Two bosons and an impurity in a one-dimensional trap

Two identical bosons A of mass 1 and an atom B of mass 4 move on a continuous line, each in a harmonic trap with ħ = ω = 1. Pairs repel by gδ(x − x′), with g(AA) = 10 and g(AB) = 1. E is the second level of even parity of the internal motion, without the centre of mass's ½.

Bounds are rounded outwards (lower ones down, upper ones up). Gaps come from the printed numbers.

In mass-scaled coordinates this is a plane oscillator, where a pair of reduced mass μ makes a δ line of strength γ = g√μ: 10√(1/2) = 7.0711 for AA and 1√(4/5) = 0.89443 for AB. Each ordering fills a wedge of angle φ, with cos²φ = (1/2) × (4/5)/1² = 2/5 (50.768°) for AAB and cos²φ = (4/5) × (4/5)/4² = 1/25 (78.463°) for ABA. Free levels are 1, 3, 3, 5, 5, 5, 7, 7, …, and hard cores on all three pairs give 1 + 180°/50.768° in AAB, so 3 ≤ E ≤ 4.546.

In the free states with (2, 0) and (0, 2) quanta along and across AA, √π V = 7.0711 × [[1, 0], [0, 1/2]] + 2 × 0.89443 × [[17/50, 9/25], [9/25, 11/25]] ≈ [[7.679, 0.644], [0.644, 4.323]], with eigenvalues 4.204 and 7.798, so first order estimates 3 + 4.204/√π = 5.372, beyond even the hard-core value.

Weinstein weakens each line by letting it act on only n Hermite modes. With G their free resolvent, each negative eigenvalue of 1/γ + G(ε) is a level lifted above ε. Take ε = 3.13 and the mode exp(−x²/2), which leaves 2.63 for the motion across. On one line G = Γ(−1.065)/2Γ(−0.565) = −2.0879. Between lines √π G = Σⱼ C(2j, j) 4⁻ʲ cos²ʲφ/(2j + 1 − ε):
AA and AB: −1/2.13 − (1/5)/0.13 + (3/50)/1.87 + (1/50)/3.87 + (7/1000)/5.87 + …, so the whole series gives G = −1.1109
AB and the other AB: −1/2.13 − (1/50)/0.13 + (3/5000)/1.87 + 2.00×10⁻⁵/3.87 + 7.00×10⁻⁷/5.87 + …, so G = −0.3515.
On AA and the normalized sum of the AB modes (whose coupling to AA gains √2), 1/γ + G = [[0.1414 − 2.0879, −1.5710], [−1.5710, 1.1180 − 2.0879 − 0.3515]], with eigenvalues −3.24 and −0.032. Of three free levels under 3.13, one can stay, so E ≥ 3.13. At 3.18, [[−1.333, −1.221], [−1.221, −0.678]] lifts one of three, too few.

Rayleigh–Ritz with polynomials in each wedge's polar coordinates gives upper bounds. Gaps are relative to the shift from 3, about 0.888.
n | trial functions | lower | upper | gap | time
1 | hard cores | 3.13 | 4.55 | 160% | 70 ms
2 | 15 | 3.886 | 3.960 | 8.3% | 90 ms
4 | 45 | 3.88761 | 3.88803 | 0.047% | 0.11 s
8 | 91 | 3.88789 | 3.88802 | 0.015% | 0.15 s
16 | 191 | 3.887977 | 3.888017 | 0.0045% | 0.27 s
32 | 305 | 3.888003 | 3.888017 | 0.0016% | 0.58 s
So 3.888003 ≤ E ≤ 3.888017. Eight modes give 3.026 without AA (whose trial ⟨V⟩ is 0.201) and 3.777 without AB (whose trial ⟨V⟩ is 0.065).

The same methods enclose the other low levels of this symmetry.
level | free | bounds (lower at n = 8) | all cores hard
lowest | 1 | [2.3627, 2.3638] | 1 + 180°/78.463° ≈ 3.294 in ABA
third | 3 | [4.2770, 4.2798] | 3 + 180°/78.463° ≈ 5.294 in ABA
fourth | 5 | [5.83817, 5.83854] | 3 + 180°/50.768° ≈ 6.546 in AAB
fifth | 5 | [6.1979, 6.2016] | 5 + 180°/78.463° ≈ 7.294 in ABA
sixth | 5 | [6.2522, 6.2538] | 1 + 540°/78.463° ≈ 7.882 in ABA

Scaling all couplings:
g(AA), g(AB) | lower at n = 16 | upper
1, 0.1 | 3.2199621 | 3.2199672
5, 0.5 | 3.688619 | 3.688662
20, 2 | 4.065235 | 4.065267
100, 10 | 4.3949124 | 4.3949145